Ising model on the bcc lattice, with J₁, J₃, J₄ and J₅

The infinite bcc lattice consists of the integer points (x, y, z) with all three coordinates even or all odd, with metric R² = x² + y² + z². Each site has a spin σ = ±1, and H = Σ J σᵢσⱼ, counting each pair once, with couplings labelled by symmetry class.

class | R² | example | pairs per site
1 | 3 | (0,0,0) to (1,1,1) | 4
3 | 8 | (0,0,0) to (2,2,0) | 6
4 | 11 | (0,0,0) to (3,1,1) | 12
5 | 12 | (0,0,0) to (2,2,2) | 4

Bound the ground-state energy per site, E₀, for (J₁, J₃, J₄, J₅) = (3, −1, −1, 1), (−6, 2, 1, 1), (6, 1, −1, 1) and (12, 7, −8, 10).

With spatial averages C = ⟨σᵢσⱼ⟩, the energy per site is E = 4J₁C₁ + 6J₃C₃ + 12J₄C₄ + 4J₅C₅. An inequality that holds in every state of a small cluster can be averaged over all the cluster's symmetry images. That makes it a linear constraint on these moments in any configuration, periodic or not. Below, a, b, c, … are the values on a cluster's sites, in order, and brackets give the classes of their pairs. Each step adds a constraint that the last optimum violates, and minimizes E again. The steps were picked from a wider search, with the final certificate known.

For (3, −1, −1, 1), E = 12C₁ − 6C₃ − 12C₄ + 4C₅. Term by term, E ≥ −34 at the moments (C₁, C₃, C₄, C₅) = (−1, 1, 1, −1).
On the right triangle a (−2,0,0), b (0,2,0), c (1,1,1) [bc in class 1; ab in 3; ac in 4], ⟨(b+c−a)²⟩ = 3 + 2C₁ − 2C₃ − 2C₄ ≥ 1, as the sum is odd, so L₁ = 1 + C₁ − C₃ − C₄ ≥ 0. It was −2 at the last optimum; now linear programming gives E ≥ −22 at (−1, −1, 1, −1).
On the straight row a (0,0,0), b (1,1,1), c (2,2,2) [ab, bc in 1; ac in 5], (a+b+c)² ≥ 1 gives L₂ = 1 + 2C₁ + C₅ ≥ 0. It was −2; now E ≥ −16 at (0, 0, 1, −1).
On (1,3,−1), (0,0,0), (3,1,1) [ab, bc in 4; ac in 5], (a−b+c)² ≥ 1 gives L₃ = 1 − 2C₄ + C₅ ≥ 0. It was −2; now E ≥ −14 at (−1, −1, 1, 1).
On (0,0,0), (3,1,1), (1,3,1) [bc in 3; ab, ac in 4], (b+c−a)² ≥ 1 gives L₄ = 1 + C₃ − 2C₄ ≥ 0. It was −2; now E ≥ −12 at (−1/2, 0, 1/2, 0).
On a (1,−1,−1), b (2,0,0), c (0,2,0), d (3,1,1), e (0,0,2) [ab, bd in 1; bc, be, ce in 3; ac, ae, cd, de in 4; ad in 5], ⟨(a+b−c+d−e)²⟩ = 5 + 4C₁ − 2C₃ − 8C₄ + 2C₅ ≥ 1, so L₅ = 2 + 2C₁ − C₃ − 4C₄ + C₅ ≥ 0. It was −1; now E ≥ −10 at (−1, −1/3, 1/3, 1).
The certificate is E + 10 = 4L₁ + 2L₂ + 2L₅, in which no term is negative. From above, a search of periodic cells suggests σ = −1 only where x + y + z ≡ 0, 1 mod 4 (4-site cell, B32 order). Per cell 8 of 16, 0 of 24, 24 of 48 and 16 of 16 pairs are antiparallel, and the moments are (0, 1, 0, −1), so E₀ = −10.
Relative to the ordering energy (a uniformly random configuration’s energy minus this one’s), 10, the gap went 240%, 120%, 60%, 40%, 20%, 0, and dropping one constraint reopens it to 40% (L₁), 40% (L₂) or 20% (L₅). The simpler choice of σ = −1 only where x ≡ 0 mod 2 (2-site cell, B2 order) has moments (−1, 1, −1, 1), so the certificate's nonzero term is L₅ = 4, and it lies 2·4 = 8 above the lower bound.

For (−6, 2, 1, 1), E = −24C₁ + 12C₃ + 12C₄ + 4C₅. With L₁ to L₅, E ≥ −52 at (1, −1, −1, −1).
On (0,0,0), (2,2,0), (1,1,1) [ac, bc in 1; ab in 3], (a+b−c)² ≥ 1 gives L₆ = 1 − 2C₁ + C₃ ≥ 0. It was −2; now E ≥ −28 at (1, 1, −1, −1).
On the sites of L₃, (a+b+c)² ≥ 1 gives L₇ = 1 + 2C₄ + C₅ ≥ 0. It was −2; now E ≥ −20 at (1, 1, −1, 1).
On (−2,0,0), (1,1,1), (0,2,2) [bc in 1; ab in 4; ac in 5], (a+b−c)² ≥ 1 gives L₈ = 1 − C₁ + C₄ − C₅ ≥ 0. It was −2; now E ≥ −56/3 at (0, −1, −2/3, 1/3).
On the sites of L₄, (a+b+c)² ≥ 1 gives L₉ = 1 + C₃ + 2C₄ ≥ 0. It was −4/3; now E ≥ −18 at (1/2, 0, −1/2, 0).
On a (1,1,−1), b (2,0,0), c (0,2,0), d (−1,−1,1), e (1,1,1), f (3,3,1), g (2,0,2), k (0,2,2), l (1,1,3), add these lines, whose means follow the arrows:
  −6(be + ce + eg + ek) → −24C₁
  4(bc + gk) − 4(de + ef) → 0, in class 3
  2(ag + ak + bd + bf + bl + cd + cf + cl + dg + dk + fg + fk) → 24C₄
  2(bk + cg) + ad + af + dl + fl → 8C₅
  2(bg + ck) − 2(ae + el) → 0, in a further class 2, with R² = 4
Over 2⁹ states the least sum is −16, so L₁₀ = 2 − 3C₁ + 3C₄ + C₅ ≥ 0. It was −1; now E ≥ −17 at (1/4, −1/2, −1/4, −1/2).
On the centred tetrahedron a (0,0,0), b (2,2,0), c (1,1,1), d (2,0,2), e (0,2,2) [ac, bc, cd, ce in 1; ab, ad, ae, bd, be, de in 3], ⟨(a+b−c+d+e)²⟩ = 5 − 8C₁ + 12C₃ ≥ 1, so L₁₁ = 1 − 2C₁ + 3C₃ ≥ 0. It was −1; now E ≥ −14 at (1/2, 0, −1/4, 1/4).
The certificate is E + 14 = 3L₆ + 4L₁₀ + 3L₁₁. Take σ = −1 only where x − z ≡ 0, 2 mod 8 (4-site cell). Per cell 4 of 16, 12 of 24, 28 of 48 and 8 of 16 pairs are antiparallel, and the moments are (1/2, 0, −1/6, 0), so E₀ = −14.
Relative to the ordering energy, 14, the gap went 271%, 100%, 43%, 33%, 29%, 21%, 0, and dropping one constraint reopens it to 14% (L₆), 29% (L₁₀) or 21% (L₁₁). The simpler choice of σ = −1 only where x − z ≡ 0 mod 4 (2-site cell) has moments (0, −1/3, 0, 1), so the certificate's nonzero terms are L₆ = 2/3 and L₁₀ = 3, and it lies 3·(2/3) + 4·3 = 14 above the lower bound.

For (6, 1, −1, 1), E = 24C₁ + 6C₃ − 12C₄ + 4C₅. With L₁ to L₁₁, E ≥ −26 at (−1, −1, 0, 1).
On the sites of L₆, (a+b+c)² ≥ 1 gives L₁₂ = 1 + 2C₁ + C₃ ≥ 0. It was −2; now E ≥ −46/3 at (−1/3, −1/3, 1/3, −1/3).
On a (1,1,−1), b (−2,0,0), c (0,0,0), d (1,−1,1), e (0,2,2) [ac, cd in 1; bc in 2; ad, ce in 3; ab, ae, bd, de in 4; be in 5], ⟨(a−b+c+d−e)²⟩ = 5 + 4C₁ − 8C₄ + 2C₅ − 2C₂ ≥ 1, so 2 + 2C₁ − 4C₄ + C₅ − C₂ ≥ 0. On a (2,0,0), b (0,2,0), c (−1,−1,1), d (1,1,1), e (2,0,2), f (0,2,2) [ad, bd, de, df in 1; ae, bf in 2; ab, cd, ef in 3; ac, bc, ce, cf in 4; af, be in 5], ⟨(a+b−c+2d+e+f)²⟩ = 9 + 16C₁ − 8C₄ + 4C₅ + 4C₂ ≥ 1, so 2 + 4C₁ − 2C₄ + C₅ + C₂ ≥ 0. Adding these two cancels C₂ and leaves 4 + 6C₁ − 6C₄ + 2C₅ ≥ 0, or L₁₃ = 2 + 3C₁ − 3C₄ + C₅ ≥ 0. It was −1/3; now E ≥ −14 at (−5/8, 1/4, 1/8, 1/4).
The certificate is E + 14 = 6L₁₂ + 4L₁₃. Take σ = −1 only where 3x − z ≡ 0, 2 mod 8 (4-site cell). Per cell 12 of 16, 12 of 24, 20 of 48 and 8 of 16 pairs are antiparallel, and the moments are (−1/2, 0, 1/6, 0), so E₀ = −14.
Relative to the ordering energy, 14, the gap went 86%, 9.5%, 0, and dropping one constraint reopens it to 86% (L₁₂) or 9.5% (L₁₃). The simpler choice of σ = −1 only where x ≡ 0 mod 2 (2-site cell, B2 order) has moments (−1, 1, −1, 1), so the certificate's nonzero term is L₁₃ = 3, and it lies 4·3 = 12 above the lower bound.

For (12, 7, −8, 10), E = 48C₁ + 42C₃ − 96C₄ + 40C₅. With L₁ to L₁₃, E ≥ −77 at (−1/4, −1/2, 1/4, −1/2).
On the sites of L₁₁, ⟨(a+b+c+d+e)²⟩ = 5 + 8C₁ + 12C₃ ≥ 1, so L₁₄ = 1 + 2C₁ + 3C₃ ≥ 0. It was −1; now E ≥ −322/5 at (−1/5, −1/5, 2/5, −1/5).
On a (0,0,−2), b (1,−1,−1), c (−1,1,−1), d (1,1,−1), e (0,−2,0), f (−2,0,0), g (0,0,0), k (2,0,0), l (0,2,0), m (2,2,0), o (−1,−1,1), p (1,−1,1), r (−1,1,1), s (1,1,1), t (0,0,2), u (2,0,2), v (0,2,2), add:
  5(dg + gp + gr) + 4(bg + cg + go) + ms + su + sv − 2(dk + dl + kp + lr + pt + rt) → 18C₁
  3(dp + dr + pr) + 2(bc + bo + co) + ae + af + ef + mu + mv + uv − 2(gm + gu + gv) → 15C₃
  −(ap + ar + de + df + er + fp) − 2(bl + bm + bt + bu + ck + cm + ct + cv + ko + lo + ou + ov) − 3(du + dv + mp + mr + pv + ru) → −48C₄
  4(br + cp + do) + 2(kv + lu + mt) + am + eu + fv → 21C₅
  2(bd + bp + cd + cr + op + or) − (ag + ds + eg + fg + ps + rs) − 2(gk + gl + gt) → 0, in class 2
Over 2¹⁷ states the least sum is −26, so L₁₅ = 26 + 18C₁ + 15C₃ − 48C₄ + 21C₅ ≥ 0. It was −4; now E ≥ −286/5 at (−4/15, −7/45, 19/45, 1/15).
On a (0,0,−2), b (−1,−1,−1), c (1,−1,−1), d (−1,1,−1), e (1,1,−1), f (0,−2,0), g (−2,0,0), k (0,0,0), l (2,0,0), m (0,2,0), o (2,2,0), p (−1,−1,1), r (1,−1,1), s (−1,1,1), t (1,1,1), u (0,0,2), v (2,0,2), w (0,2,2), add:
  5(ot + tv + tw) + 3(ck + dk + ek + kp + kr + ks + lt + mt + tu) + ae + bk + fr + gs − (ac + ad + cf + cl + dg + dm + el + em + fp + gp + kt + lr + ms + pu + ru + su) → 30C₁
  3(ov + ow + vw) + 2(cd + cp + dp + lm + lu + mu) + al + am + er + es + fl + fu + gm + gu + rs − 2(ct + dt + ko + kv + kw + pt) → 18C₃
  at + ft + gt − (eu + ls + mr) − 2(ar + as + cm + cu + dl + du + ef + eg + fs + gr + lp + mp) − 3(co + cv + do + dw + ev + ew + or + os + pv + pw + rw + sv) → −60C₄
  3(cs + dr + ep + lw + mv + ou) + 2(ao + bt + fv + gw) → 26C₅
  2(lo + lv + mo + mw + uv + uw) + ce + cr + de + ds + pr + ps − 2(ak + et + fk + gk + kl + km + ku + rt + st) → 0, in class 2
  bo + bv + bw − (cw + dv + op) → 0, in a further class 7, with R² = 19
Over 2¹⁸ states the least sum is −34, so L₁₆ = 17 + 15C₁ + 9C₃ − 30C₄ + 13C₅ ≥ 0. It was −1/5; now E ≥ −1650/29 at (−19/87, −49/261, 106/261, 1/87).
On a cluster of 16 sites, optimized weights (not listed), checked on all 2¹⁶ states, give L₁₇ = 12 + 9C₁ + 14C₃ − 25C₄ + 6C₅ ≥ 0. It was −233/87; now E ≥ −3634/65 at (−229/975, −517/2925, 101/585, −503/975).
The certificate is E + 3634/65 = (222/65)L₁₄ + (12/13)L₁₅ + (92/65)L₁₆ + (24/65)L₁₇. Take σ = −1 only where z ≡ 0, 1 mod 4 (4-site cell, B11 order). Per cell 8 of 16, 16 of 24, 24 of 48 and 16 of 16 pairs are antiparallel, and the moments are (0, −1/3, 0, −1), so −3634/65 ≤ E₀ ≤ −54. The gap, (92/65)·1 + (24/65)·(4/3) = 124/65, comes from L₁₆ = 1 and L₁₇ = 4/3. The search did not close it.
Relative to the ordering energy, 54, the gap went 43%, 19%, 5.9%, 5.4%, 3.5%, and dropping one constraint widens it to 4.3% (L₁₄), 5.5% (L₁₅), 3.7% (L₁₆) or 5.4% (L₁₇). The simpler choice of σ = −1 only where x − z ≡ 0 mod 4 (2-site cell) has moments (0, −1/3, 0, 1), so the certificate's nonzero terms are L₁₅ = 42, L₁₆ = 27 and L₁₇ = 40/3, and it lies (12/13)·42 + (92/65)·27 + (24/65)·(40/3) = 5324/65 above the lower bound.

The searches whose results were kept took 4 s.